A two-dimensional exciton with Rashba coupling in both bands

In effective atomic units, H = ½p² + (σ_xp_y − σ_yp_x) − 0.4(τ_xp_y − τ_yp_x) − 1/r describes the relative motion at zero total momentum, with Pauli matrices σ and τ for the two carriers and no exchange. Enclose E, the second level with J_z = L_z + (σ_z + τ_z)/2 = 0 and even parity under x → −x combined with σ_xτ_x, in the 2D continuum.

Bounds are rounded outwards (lower ones down, upper ones up), and each ε up to which W ≥ 0 is proved is rounded down. Gaps and percentages come from the printed numbers.

The mirror parity makes the two helicities equal, so the couplings add. Without the attraction, H₀ has in this sector the lowest band ½p² − √((0.6p_y)² + (0.6p_x)²). Its minimum is at |p| = 0.6, where the energy is E₀ = −0.6²/2 = −0.18. Below, a label (m, spin) stands for its normalized projection on the mirror sector, so that m = 0 with ↑↓ has the spinor (|↑↓⟩ + |↓↑⟩)/√2.

Giving 0.26p² to the attraction puts its second level in this sector, n = 3/2, at −(2/9)/0.52. Then the band of H₀ − 0.26p² starts at −0.6²/0.96 = −0.375. Together, E ≥ −0.8024.

To prove E ≥ ε, show that H − ε has at most one negative eigenvalue. For a share t of the kinetic energy, write H − ε = [t(p² + λ²)/2 − 1/r] + W. The bracket is diagonal in the Sturmians, which are Coulomb functions with the common exponent λ and ⟨1/r⟩ = 1. Its entries are tλn − 1, with n = radial nodes + |m| + ½, so only the first few are negative. If W ≥ 0, then W ≥ WP(PWP)⁻¹PW for any projector P (Aronszajn), and with P on a few Sturmians that leaves a finite matrix.

Now P takes all Sturmians with n ≤ N. The upper bound is Rayleigh–Ritz's in the same shells, with its own λ, and both are checked in interval arithmetic.
N | functions | λ | t | lower | upper | gap/binding | seconds, given λ
3/2 | 3 | 1.1 | 0.45 | −0.61 | −0.22 | 1.3 | 0.007
5/2 | 5 | 1 | 0.41 | −0.521 | −0.437 | 0.28 | 0.008
9/2 | 9 | 1 | 0.38 | −0.4815 | −0.4777 | 0.013 | 0.007
13/2 | 13 | 1 | 0.379 | −0.479842 | −0.479723 | 4.0e-4 | 0.009
19/2 | 19 | 1 | 0.379 | −0.47979680 | −0.47979630 | 1.7e-6 | 0.01
27/2 | 27 | 1 | 0.37 | −0.47979663637 | −0.47979663612 | 8.3e-10 | 0.008
The binding energy obeys 0.29979663612 ≤ E₀ − E ≤ 0.29979663637, and relative gaps use its lower end. The earlier lower bound falls short of the best upper one by 108% (shared kinetic energy).

At N = 13/2 and λ = 1, a small t leaves more Sturmians with tλn < 1, and a large t makes W ≥ 0 fail sooner:
t | 1/(tλ) | W ≥ 0 is proved up to ε = | lower
0.04 | 25.0 | −0.2075 | none found
0.09 | 11.1 | −0.2429 | none found
0.2 | 5.00 | −0.3250 | −0.48030
0.379 | 2.64 | −0.4794 | −0.479842
0.68 | 1.47 | −0.9025 | −0.903

The best Ritz function's moments (uncertified) are ⟨1/r⟩ ≈ 0.516, ⟨r⟩ ≈ 2.74, ⟨σ_xp_y − σ_yp_x⟩ ≈ −0.740, ⟨τ_xp_y − τ_yp_x⟩ ≈ −0.740 and ⟨σ·τ⟩ ≈ 1.00. The weights of abs(m) = 0 and 1 are 0.6165 and 0.3835.

Other levels, bounded the same way:
sector | level | lower | upper | level − E ≥ | ≤
J_z = 0, odd mirror parity | 1 | −3.61932 | −3.61917 | −3.13953 | −3.13937
J_z = 1 | 1 | −3.15430 | −3.15429 | −2.67451 | −2.67449
J_z = 2 | 1 | −1.57939 | −1.57936 | −1.09960 | −1.09956
J_z = 0, even mirror parity | 1 | −2.34023 | −2.34022 | −1.86044 | −1.86042

Varying a factor on the coupling:
factor | E₀ | binding at least | at most
0.3 | −0.0162 | 0.23610 | 0.23611
0.7 | −0.0882 | 0.27300 | 0.27301
1 | −0.18 | 0.29979 | 0.29980
1.4 | −0.3528 | 0.33016 | 0.33019